Two spin-½ fermions on a ring with a barrier

Two spin-½ fermions (ħ = m = 1) move in the continuum on a ring of circumference 16, with −8 ≤ x ≤ 8, in the potential v(x) = 0.5χ[−0.5, 0.5], where χ is 1 on its interval and 0 elsewhere. They have the Gaussian repulsion w(r) = 4 exp(−4r²) along the chord r = (16/π)|sin(πΔx/16)|. E is the lowest singlet without flux. What does a flux Φ of half a quantum do?

Bounds, including those on one-particle levels, are rounded outwards (lower ones down, upper ones up). Tabulated gaps come from the printed numbers.

The lowest one-particle levels are:
Φ | orbital | free wavenumber | energy to first order in v | certified at least
0 | 1 | 0 | 0 + 0.0313 | 0.0133
0 | 2, 3 | ±(1/8)π | 0.0771 + 0.0313 ± 0.0305 | 0.0778, 0.1253
0 | 4, 5 | ±(1/4)π | 0.3084 + 0.0313 ± 0.0281 | 0.3112, 0.3678
½ | 1, 2 | ±(1/16)π | 0.0193 + 0.0313 ± 0.0310 | 0.0194, 0.0542
Dropping w gives E ≥ 2 × 0.0133 = 0.0266.

A preliminary trial state gives E ≤ 0.08. Bazley's inequality w ≥ P[P(w + c)⁻¹P]⁻¹P − c holds for any projection P and shift c > 0. If P keeps the orbital products with energy under the cutoff 0.08 + c, all others stay at or above 0.08, and a finite matrix gives the bound. For the orbitals (1,1) alone, ⟨w⟩ ≈ 0.280 would become 1/16.78 − 0.05 ≈ 0.010 at c = 0.05. The cutoff 0.13 keeps (1,1) and (1,2), where 1/(w + 0.05) ≈ [[16.777, 0], [0, 14.773]]. From unrounded entries and orbital energies, H becomes [[0.036, 0], [0, 0.109]], which gives 0.036. The best trial state's main configurations in the first eight orbitals have these uncertified weights.
orbitals | energy | in that matrix's lowest state | in the best trial state
(1,1) | 2 × 0.0133 = 0.0266 | 1.0000 | 0.7528
(2,2) | 2 × 0.0778 = 0.1556 | left out | 0.1466
(1,3) | 0.0133 + 0.1253 = 0.1386 | left out | 0.0627
(3,3) | 2 × 0.1253 = 0.2506 | left out | 0.0283
(4,4) | 2 × 0.3112 = 0.6224 | left out | 0.0032
(5,5) | 2 × 0.3678 = 0.7356 | left out | 0.0020
(2,4) | 0.0778 + 0.3112 = 0.3890 | left out | 0.0018
all others | – | under 0.0005 | 0.0026

Rayleigh–Ritz gives upper bounds, and gaps are relative to w's effect, 0.0458.
c | cutoff | states | lower | upper | gap | time
0.05 | 0.13 | 2 | 0.03 | 0.31 | 611% | 70 ms
0.3 | 0.38 | 7 | 0.058 | 0.081 | 50% | 80 ms
1 | 1.08 | 24 | 0.0687 | 0.0755 | 15% | 70 ms
3 | 3.08 | 65 | 0.0718 | 0.0732 | 3.1% | 90 ms
10 | 10.08 | 214 | 0.072357 | 0.072423 | 0.14% | 0.18 s
30 | 30.08 | 626 | 0.0723758 | 0.0723783 | 0.0055% | 1.2 s
At the fixed cutoff 10.08, c = 0.5 gives 0.071673, c = 5 gives 0.072301, c = 10 gives 0.072357 and c = 11 gives only the omitted states' 10.08 − 11 = −0.92. Altogether 0.0723758 ≤ E ≤ 0.0723783. Even without w, the enclosures of the orbital energies would leave a gap of 1.2×10⁻⁶.

The same method encloses the other states.
state | bound without w | main orbitals and weight | lower | upper | minus E
lowest triplet at Φ = 0 | 0.0911 | (1,2), over 99% | 0.0928021 | 0.0928055 | [0.0204238, 0.0204297]
lowest singlet at Φ = ½ | 0.0388 | (1,1), 61% | 0.0898616 | 0.0898630 | [0.0174833, 0.0174872]
lowest triplet at Φ = ½ | 0.0736 | (1,2), over 99% | 0.0754945 | 0.0754990 | [0.0031162, 0.0031232]
The flux raises the ground state by between 0.0031162 and 0.0031232. The ground state is a singlet at Φ = 0 and a triplet at Φ = ½.

Other repulsions give:
w | ground state at Φ = 0 | at Φ = ½ | shift
0.4 exp(−4r²) | singlet [0.04621, 0.04622] | singlet [0.06217, 0.06218] | [0.01595, 0.01597]
exp(−4r²) | singlet [0.05895, 0.05897] | triplet [0.07426, 0.07428] | [0.01529, 0.01533]
2 exp(−4r²) | singlet [0.06701, 0.06702] | triplet [0.07473, 0.07474] | [0.00771, 0.00773]
6 exp(−4r²) | singlet [0.07447, 0.07449] | triplet [0.07609, 0.07611] | [0.00160, 0.00164]